Exactly solvable pieces for the spin-1/2 Heisenberg model on the diamond-decorated body-centred cubic lattice, J = (1, 1/3)

Spins 1/2 sit on the infinite body-centred cubic lattice with every bond replaced by a bonded pair of sites, each joined to both its ends. Its 3D cell has nine sites (A, B1 to B8), and B1(1,0,0) is B1 shifted by (1,0,0) cells. Each cell's 20 bonds form two symmetry classes:
class 1, J₁ = 1: A–B1, A–B1(1,0,0), A–B2, A–B2(−1,−1,−1), A–B3, A–B3(0,0,1), A–B4, A–B4(0,1,0), A–B5, A–B5(0,0,1), A–B6, A–B6(0,1,0), A–B7, A–B7(1,0,0), A–B8, A–B8(−1,−1,−1) (making a connected net)
class 2, J₂ = 1/3: B1–B7, B2–B8, B3–B5, B4–B6 (making dimers)
H = Σ J Sᵢ·Sⱼ counts each bond once, with ħ = 1. Bound the ground-state energy per site, e.

Decimal bounds are rounded outwards (lower ones down, upper ones up). Gaps and percentages come from the printed numbers.

Let cₖ be the mean of ⟨S·S⟩ over class k. The classes have 16/9 and 4/9 bonds per site, so e = (16/9)c₁ + (4/27)c₂. An operator inequality on a small piece, averaged over its symmetry copies, constrains c₁ and c₂ in any state. Minimizing e under such constraints gives a lower bound. A piece's sites are numbered as listed, and a sum of spins shares its letter with its quantum number.

Single bonds allow −3/4 ≤ c₁, c₂ ≤ 1/4, so e ≥ −13/9, with the optimum c = (−3/4, −3/4).

Stars.
(a) On the three-arm star {B1, A, B7, A(−1,0,0)}, K = S₂+S₃+S₄ and T = S₁+K give S₁·K = (1/2)T(T+1) − (1/2)K(K+1) − 3/8, with minimum −5/4 at (K, T) = (3/2, 1) (next −3/4 at (1/2, 0), then 1/4 at (1/2, 1)). Its bonds 1–2, 1–4 (class 1) and 1–3 (class 2) give 2c₁ + c₂ ≥ −5/4, which the last optimum's −9/4 violates.
(b) On the 16-arm star {A, B1, B2, B3, B4, B5, B6, B7, B8, B1(1,0,0), B3(0,0,1), B4(0,1,0), B5(0,0,1), B6(0,1,0), B7(1,0,0), B2(−1,−1,−1), B8(−1,−1,−1)}, K = S₂+…+S₁₇ and T = S₁+K give S₁·K = (1/2)T(T+1) − (1/2)K(K+1) − 3/8, with minimum −9/2 at (K, T) = (8, 15/2) (next −4 at (7, 13/2), then −7/2 at (6, 11/2)). Its 16 bonds of class 1 give 16c₁ ≥ −9/2, which the last optimum's −12 violates.
By (a) and (b), e = (4/27)(2c₁ + c₂) + (5/54)(16c₁) ≥ −5/27 − 5/12 = −65/108, now at c = (−9/32, −11/16).

Simplices.
(c) On the triangle {A, B1, B7}, T = S₁+S₂+S₃ gives S₁·S₂ + S₁·S₃ + S₂·S₃ = (1/2)T(T+1) − 9/8, with minimum −3/4 at T = 1/2 (next 3/4 at 3/2). Its bonds 1–2, 1–3 (class 1) and 2–3 (class 2) give 2c₁ + c₂ ≥ −3/4, which the last optimum's −5/4 violates.
By (b) and (c), e = (5/54)(16c₁) + (4/27)(2c₁ + c₂) ≥ −5/12 − 1/9 = −19/36, now at c = (−9/32, −3/16).

Complete multipartite pieces.
(d) On the square {A, A(1,0,0), B1(1,0,0), B7(1,0,0)} (opposite corners first), K = S₁+S₂, L = S₃+S₄ and T = K+L give K·L = (1/2)T(T+1) − (1/2)L(L+1) − (1/2)K(K+1), with minimum −2 at (K, L, T) = (1, 1, 0) (next −1 at (1, 1, 1)). Its four bonds of class 1 give 4c₁ ≥ −2, which the last optimum's −9/8 satisfies.
They gain nothing, as c = (−9/32, −3/16) still satisfies the one inequality kept for these pieces.

Pieces with weighted inner bonds gain nothing, as c = (−9/32, −3/16) still satisfies all 7 inequalities kept for these pieces, which aren't listed here.

Trial states give upper bounds.
Put B1, B2, B3, B4, B5, B6, B7 and B8 down and A up in every cell. Then 16 of 16 and 0 of 4 bonds are antiparallel, so c = (−1/4, 1/4) and e ≤ −11/27 < −0.4074.
On each antiparallel bond, with i up and j down, now apply exp(−2iθ SˣᵢSʸⱼ), and write s = sin θ, u = cos θ. These gates commute, and a partner of spin S shortens a site's mean spin by u^(2S). Summing 2S over a site's partners gives m = 16 (A) and 2 (B1, B2, B3, B4, B5, B6, B7, B8). With g = uᵐ⁻¹, a gated bond's ⟨S·S⟩ is multiplied by gᵢgⱼ + s(gᵢ + gⱼ), and any other's by u^(2S) for each partner that its ends don't share:
  c₁ = −(1/4)u¹⁶ − (1/4)su − (1/4)su¹⁵
  c₂ = 1/4
At s = 0.12, c ≈ (−0.2793, 0.25) and e ≤ −0.4594.

Each row keeps the pieces above it, except in the last column. Gaps run from the exact fractions above to the −0.4594 of the gated state, relative to its magnitude.
pieces added | inequalities kept for these pieces (the strongest for each left side) | e ≥ | gap | e ≥ from these and single bonds
single bonds | 4 | −1.4445 | 214% | −1.4445
stars | 3 | −0.6019 | 31% | −0.6019
simplices | 1 | −0.5278 | 15% | −0.8519
complete multipartite pieces | 1 | −0.5278 | 15% | −1.0000
pieces with weighted inner bonds | 7 | −0.5278 | 15% | −0.8519
The last column also rests on:
  4c₁ + 2c₂ ≥ −3/2, from weights 2 (3–4) and 1 (1–3, 1–4, 2–3, 2–4) on the braced square {A, A(1,0,0), B1(1,0,0), B7(1,0,0)}
  for simplices, e = (20/27)(−c₂) + (8/9)(2c₁ + c₂) ≥ −5/27 − 2/3 = −23/27
  for complete multipartite pieces, e = (4/27)c₂ + (4/9)(4c₁) ≥ −1/9 − 8/9 = −1
  for pieces with weighted inner bonds, e = (20/27)(−c₂) + (4/9)(4c₁ + 2c₂) ≥ −5/27 − 2/3 = −23/27
Of the inequalities kept in all rows together, seven aren't printed above, as no bound in the table needs them.

So −0.5278 ≤ e ≤ −0.4594. The gated state leaves slack 0.0312 in (b) and 0.4414 in (c). Multiplied by 5/54 and 4/27, that is 4% and 96% of the gap of 0.0684. With e ≤ −0.4594, single bonds and the lettered inequalities force −0.282 ≤ c₁ ≤ −0.235; c₂ ≥ −0.280.